An electron in a hard sphere with a trigonal field

In atomic units and without spin, H = ½p² + 30(x³ − 3xy²) in the continuum ball r < 1, with ψ = 0 at its wall. Enclose E, the lowest level with L_z ≡ 1 mod 3 and odd parity in z. Levels are counted within that sector.

Bounds are rounded outwards (lower ones and floors down, upper ones up). Gaps come from the printed numbers.

Split off U = 30(x³ − 3xy²), which is at least −30 in the ball. The rest separates, and local energies bound its first levels:
level | orbital (m) | at least | with U = −30
1 | 3d (1) | 16.60 | −13.40
2 | 4f (−2) | 24.41 | −5.59
3 | 5g (1) | 33.47 | 3.47
4 | 4d (1) | 41.35 | 11.35
5 | 6h (−2) | 43.76 | 13.76
6 | 6h (4) | 43.76 | 13.76
7 | 5f (−2) | 54.25 | 24.25
8 | 7i (−5) | 55.25 | 25.25
9 | 7i (1) | 55.25 | 25.25
10 | 8k (−2) | 67.94 | 37.94

Try f = r²(1 − r)Y(2, 1), where Y(ℓ, m) are normalized spherical harmonics with Condon–Shortley signs.
  (x³ − 3xy²)Y(2, 1) = r³[−(2√7/21)Y(3, −2) − (4√231/231)Y(5, 4) + (2√77/231)Y(5, −2)], and ⟨r³⟩ = 21/55.
With ⟨½p²⟩ = 18, E ≤ 18, and the variance is 152.6. Temple's bound E ≥ ⟨H⟩ − variance/(ρ − ⟨H⟩) needs a floor ρ under level 2 but above ⟨H⟩, and −5.59 is too low.

To raise it, replace U by sU − 30(1 − s), so that every level rises with s. A floor ρ for one level then stays valid at larger s. There, each negative root of (H − ρ)v = μ(H − ρ)²v in a basis gives a floor ρ + 1/μ for one of the levels below (Lehmann). With 225 polynomials, and each s chosen beforehand from their Ritz values:
s | floor used | new floors, from level 1 | seconds, given the matrices
0.35 | 37.94 for level 10 | −3.03, 4.89, 13.82, 21.61, 24.15, 24.51, 34.30, 35.62, 36.24 | 0.03
0.65 | 34.30 for level 7 | 5.62, 13.83, 22.45, 30.16, 32.88, 33.96 | 0.02
0.7 | 32.88 for level 5 | 7.05, 15.32, 23.87, 31.58 | 0.02
0.95 | 31.58 for level 4 | 14.07, 22.73, 30.88 | 0.01
1 | 30.88 for level 3 | 15.46, 24.20 | 0.01
With ρ = 24.20 as the floor for level 2, the single function f gives about 18.000 − 152.6/6.2, so E ≥ −7. Four orthogonal functions, each normalized, do better:
function | row of H | row of H² | coefficient
r²(1 − r)Y(2, 1) | 18.000, 6.514, −3.112, −3.392 | 476.62, 821.23, −169.90, −267.15 | 30
r²(1 − r)(r − 7/10)Y(2, 1) | 6.514, 48.190, −1.930, −2.762 | 821.23, 4012.46, −222.51, −395.91 | −7
r³(1 − r)Y(3, −2) | −3.112, −1.930, 27.500, 0 | −169.90, −222.51, 1172.15, 27.26 | 1
r⁵(1 − r)Y(5, 4) | −3.392, −2.762, 0, 52.500 | −267.15, −395.91, 27.26, 4545.29 | 1
That mixture has ⟨H⟩ ≈ 15580.878/951 ≈ 16.384, ⟨H²⟩ ≈ 268858.78/951 ≈ 282.71 and variance 14.3, so 14.5 ≤ E ≤ 16.4.

Lehmann's lower bound is Temple's for the best mixture. Here it and Ritz's upper bound use polynomials in r, x, y and z that vanish at the wall, and Δ ≈ 8.74 is the distance to level 2.
degree | functions | Lehmann from 24.20 | Ritz | gap/Δ | seconds, given the matrices
3 | 1 | −7 | 19 | 3.0 | 0.003
4 | 3 | 14.4 | 16.1 | 0.19 | 0.004
5 | 6 | 14.5 | 15.9 | 0.16 | 0.004
6 | 11 | 14.97 | 15.59 | 0.071 | 0.003
7 | 18 | 15.427 | 15.482 | 0.0063 | 0.005
9 | 39 | 15.446 | 15.468 | 0.0025 | 0.007
11 | 72 | 15.46530 | 15.46583 | 6.1e-5 | 0.008
13 | 120 | 15.465751 | 15.465793 | 4.8e-6 | 0.01
16 | 225 | 15.46579072 | 15.46579095 | 2.6e-8 | 0.03
The first floor, −5.59, is below E itself.

The best function has ⟨x³ − 3xy²⟩ ≈ −0.0771 (f has 0), and its largest weights are 0.8962 on Y(2, 1), 0.0876 on Y(3, −2), 0.0106 on Y(5, 4), 0.0031 on Y(4, 1) and 0.0014 on Y(5, −2) (uncertified).

Scaling the applied field:
factor | steps in s | level 2's floor before | after | lower | upper
0.1 | 1 | 21.41 | 24.41 | 16.5974 | 16.5975
0.3 | 1 | 15.41 | 23.95 | 16.5069 | 16.5070
0.7 | 4 | 3.41 | 24.32 | 16.0521 | 16.0522
1 | 5 | −5.59 | 24.20 | 15.4657 | 15.4658
1.3 | 5 | −14.59 | 22.13 | 14.6614 | 14.6615